Casimir bounds for a Heisenberg magnet on a graph of six sites and eight bonds

Site i has spin sᵢ and spin vector Sᵢ (ħ = 1). Enclose the lowest eigenvalue E₀ of
  (a) H = 3S₁·S₂ + S₂·S₃ + S₂·S₄ + S₃·S₄ + S₃·S₅ + S₄·S₅ + S₄·S₆ + 3S₅·S₆, with all spins 1/2
  (b) H = S₁·S₂ + S₂·S₃ + S₂·S₄ + 2S₃·S₄ + S₃·S₅ + S₄·S₅ + 2S₄·S₆ + 2S₅·S₆, with spin 1/2 on sites 1, 4 and 5; 3/2 on sites 2, 3 and 6
  (c) H = 2S₁·S₂ + 2S₂·S₃ + 2S₂·S₄ + 2S₃·S₄ + S₃·S₅ + S₄·S₅ + 2S₄·S₆ + S₅·S₆, with all spins 1/2

Bounds are rounded outwards (lower ones down, upper ones up). Percentages come from the rounded numbers as printed.

(a) Giving each term its own lowest eigenvalue, E₀ ≥ −9. Larger blocks can do better, and the addition of angular momenta solves some of them.

If the spins of two groups of sites add up to p ≥ q, the scalar product of their spin vectors is at least −q(p + 1). Allowing stars (a site with some of its neighbours), write H as the sum of the left sides in
  (5/2)S₁·S₂ ≥ −(5/2)·(1/2)·(3/2) = −15/8
  2S₅·S₆ ≥ −2·(1/2)·(3/2) = −3/2
  (1/2)S₂·(S₁ + S₃ + S₄) ≥ −(1/2)·(1/2)·(5/2) = −5/8
  (1/2)S₃·(S₂ + S₄ + S₅) ≥ −5/8
  (1/2)S₄·(S₂ + S₃ + S₅ + S₆) ≥ −(1/2)·(1/2)·3 = −3/4
  (1/2)S₅·(S₃ + S₄ + S₆) ≥ −5/8
  (1/2)S₆·(S₄ + S₅) ≥ −(1/2)·(1/2)·2 = −1/2
The shared terms add up: 5/2 + 1/2 = 3 for S₁·S₂; 2 + 1/2 + 1/2 = 3 for S₅·S₆; 1/2 + 1/2 = 1 for S₂·S₃, S₂·S₄, S₃·S₄, S₃·S₅, S₄·S₅, S₄·S₆. So E₀ ≥ −13/2 = −6.5.

Over all pairs of a group with total spin S, Σ Sᵢ·Sⱼ = [S(S+1) − Σ sᵢ(sᵢ+1)]/2. Allowing fully connected groups, write H as the sum of the left sides in
  3S₁·S₂ ≥ −3·(1/2)·(3/2) = −9/4
  S₅·S₆ ≥ −(1/2)·(3/2) = −3/4
  S₅·(S₃ + S₆) ≥ −(1/2)·2 = −1
  S₂·S₃ + S₂·S₄ + S₃·S₄ ≥ (3/4 − 3·(3/4))/2 = −3/4
  S₄·S₅ + S₄·S₆ + S₅·S₆ ≥ −3/4
Here 1 + 1 + 1 = 3 for S₅·S₆. So E₀ ≥ −11/2 = −5.5. Allowing bipartite blocks (two groups with every bond between them) gains nothing.

For an upper bound, take 4a + b, where a = (1,2)(3,4)(5,6), b = (1,2)(3,5)(4,6) are products of singlets (↑↓ − ↓↑)/√2. Between two of them, Sᵢ·Sⱼ is −3/4 or 3/4 times the overlap if their bonds link i to j in an odd or even number of steps, and otherwise 0. So
  ⟨a|H|a⟩ = (3/4)(−3 − 1 − 3) = −21/4
  ⟨a|b⟩ = 1/2, ⟨a|H|b⟩ = (3/8)(−3 − 1 − 1 + 1 − 1 − 3) = −3
  ⟨b|H|b⟩ = (3/4)(−3 − 1 − 1) = −15/4
and ⟨H⟩ = [16·(−21/4) + 8·(−3) − 15/4]/[16 + 8·(1/2) + 1] = −149/28 ≤ −5.3214.

Hence −5.5 ≤ E₀ ≤ −5.3214, a gap of 3.4% of the trial energy's depth below the spectrum's mean (at 0). Numerically (uncertified) E₀ ≈ −5.3253, so the lower bound has 98% of the slack.

(b) Term by term, E₀ ≥ −63/4.

Allowing stars, write H as the sum of the left sides in
  S₅·S₆ ≥ −(1/2)·(5/2) = −5/4
  S₂·(S₁ + S₃) ≥ −(3/2)·3 = −9/2
  S₄·(S₃ + S₆) ≥ −(1/2)·4 = −2
  S₄·(S₂ + S₃ + S₅ + S₆) ≥ −(1/2)·6 = −3
  S₅·(S₃ + S₆) ≥ −2
Here 1 + 1 = 2 for S₅·S₆, S₃·S₄, S₄·S₆. So E₀ ≥ −51/4 = −12.75.

Allowing fully connected groups, write H as the sum of the left sides in
  S₁·S₂ ≥ −5/4
  S₄·(S₃ + S₆) ≥ −2
  S₅·(S₃ + S₆) ≥ −2
  S₂·S₃ + S₂·S₄ + S₃·S₄ ≥ (3/4 − 2·(15/4) − 3/4)/2 = −15/4
  S₄·S₅ + S₄·S₆ + S₅·S₆ ≥ (3/4 − 2·(3/4) − 15/4)/2 = −9/4
Here 1 + 1 = 2 for S₃·S₄, S₄·S₆, S₅·S₆. So E₀ ≥ −45/4 = −11.25. Allowing bipartite blocks gains nothing.

For an upper bound, take the state with
  S₁ + S₃ + S₆ (spin 7/2) and S₂ + S₄ + S₅ (spin 5/2) coupled to spin 1 up, with scalar product −45/4 and ⟨S₁ᶻ⟩ = 9/28, ⟨S₂ᶻ⟩ = −3/4, ⟨S₃ᶻ⟩ = ⟨S₆ᶻ⟩ = 27/28, ⟨S₄ᶻ⟩ = ⟨S₅ᶻ⟩ = −1/4
In a group of sites at its largest spin p, Sᵢ acts as sᵢ/p times the group's spin, and an inner bond gives sᵢsⱼ. The moments follow from a rule: if spins p and q are coupled to total spin S with Sᶻ = S, the first has the mean z component [S(S+1) + p(p+1) − q(q+1)]/(2S + 2). This gives ⟨H⟩ = −27/28 − 81/28 + 3/4 + 2·(−27/28) − 27/28 + 1/4 + 2·(−27/28) + 2·(−27/28) = −269/28 ≤ −9.6071.

Hence −11.25 ≤ E₀ ≤ −9.6071, a gap of 17% of the trial energy's depth below the spectrum's mean (at 0). Numerically E₀ ≈ −10.4128, so the lower bound has 51% of the slack.

(c) Term by term, E₀ ≥ −39/4.

Allowing stars, write H as the sum of the left sides in
  S₁·S₂ ≥ −(1/2)·(3/2) = −3/4
  S₂·(S₁ + S₃ + S₄) ≥ −5/4
  S₃·(S₂ + S₄ + S₅) ≥ −5/4
  S₄·(S₂ + S₃ + S₅ + S₆) ≥ −(1/2)·3 = −3/2
  S₆·(S₄ + S₅) ≥ −1
Here 1 + 1 = 2 for S₁·S₂, S₂·S₃, S₂·S₄, S₃·S₄, S₄·S₆. So E₀ ≥ −23/4 = −5.75.

Allowing fully connected groups, write H as the sum of the left sides in
  S₁·S₂ ≥ −3/4
  S₂·(S₁ + S₃ + S₄) ≥ −5/4
  S₃·(S₂ + S₄ + S₅) ≥ −5/4
  S₄·(S₂ + S₃ + S₆) ≥ −5/4
  S₄·S₅ + S₄·S₆ + S₅·S₆ ≥ (3/4 − 3·(3/4))/2 = −3/4
Here 1 + 1 = 2 for S₁·S₂, S₂·S₃, S₂·S₄, S₃·S₄, S₄·S₆. So E₀ ≥ −21/4 = −5.25. Allowing bipartite blocks gains nothing.

For an upper bound, take 2a + 2b − c, where a = (1,2)(3,4)(5,6), b = (1,2)(3,5)(4,6), c = (1,5)(2,3)(4,6). Between two of them, Sᵢ·Sⱼ is −3/4 or 3/4 times the overlap if their bonds link i to j in an odd or even number of steps, and otherwise 0. So
  ⟨a|H|a⟩ = (3/4)(−2 − 2 − 1) = −15/4
  ⟨a|b⟩ = 1/2, ⟨a|H|b⟩ = (3/8)(−2 − 2 − 1 + 1 − 2 − 1) = −21/8
  ⟨a|c⟩ = −1/4, ⟨a|H|c⟩ = (−3/16)(−2 − 2 + 2 − 2 − 1 + 1 − 2 − 1) = 21/16
  ⟨b|H|b⟩ = (3/4)(−2 − 1 − 2) = −15/4
  ⟨b|c⟩ = −1/2, ⟨b|H|c⟩ = (−3/8)(−2 − 2 − 1 − 2) = 21/8
  ⟨c|H|c⟩ = (3/4)(−2 − 2) = −3
and ⟨H⟩ = [4·(−15/4) + 8·(−21/8) − 4·(21/16) + 4·(−15/4) − 4·(21/8) − 3]/[4 + 8·(1/2) − 4·(−1/4) + 4 − 4·(−1/2) + 1] = −279/64 ≤ −4.3593.

Hence −5.25 ≤ E₀ ≤ −4.3593, a gap of 20% of the trial energy's depth below the spectrum's mean (at 0). Numerically E₀ ≈ −4.4256, so the lower bound has 93% of the slack.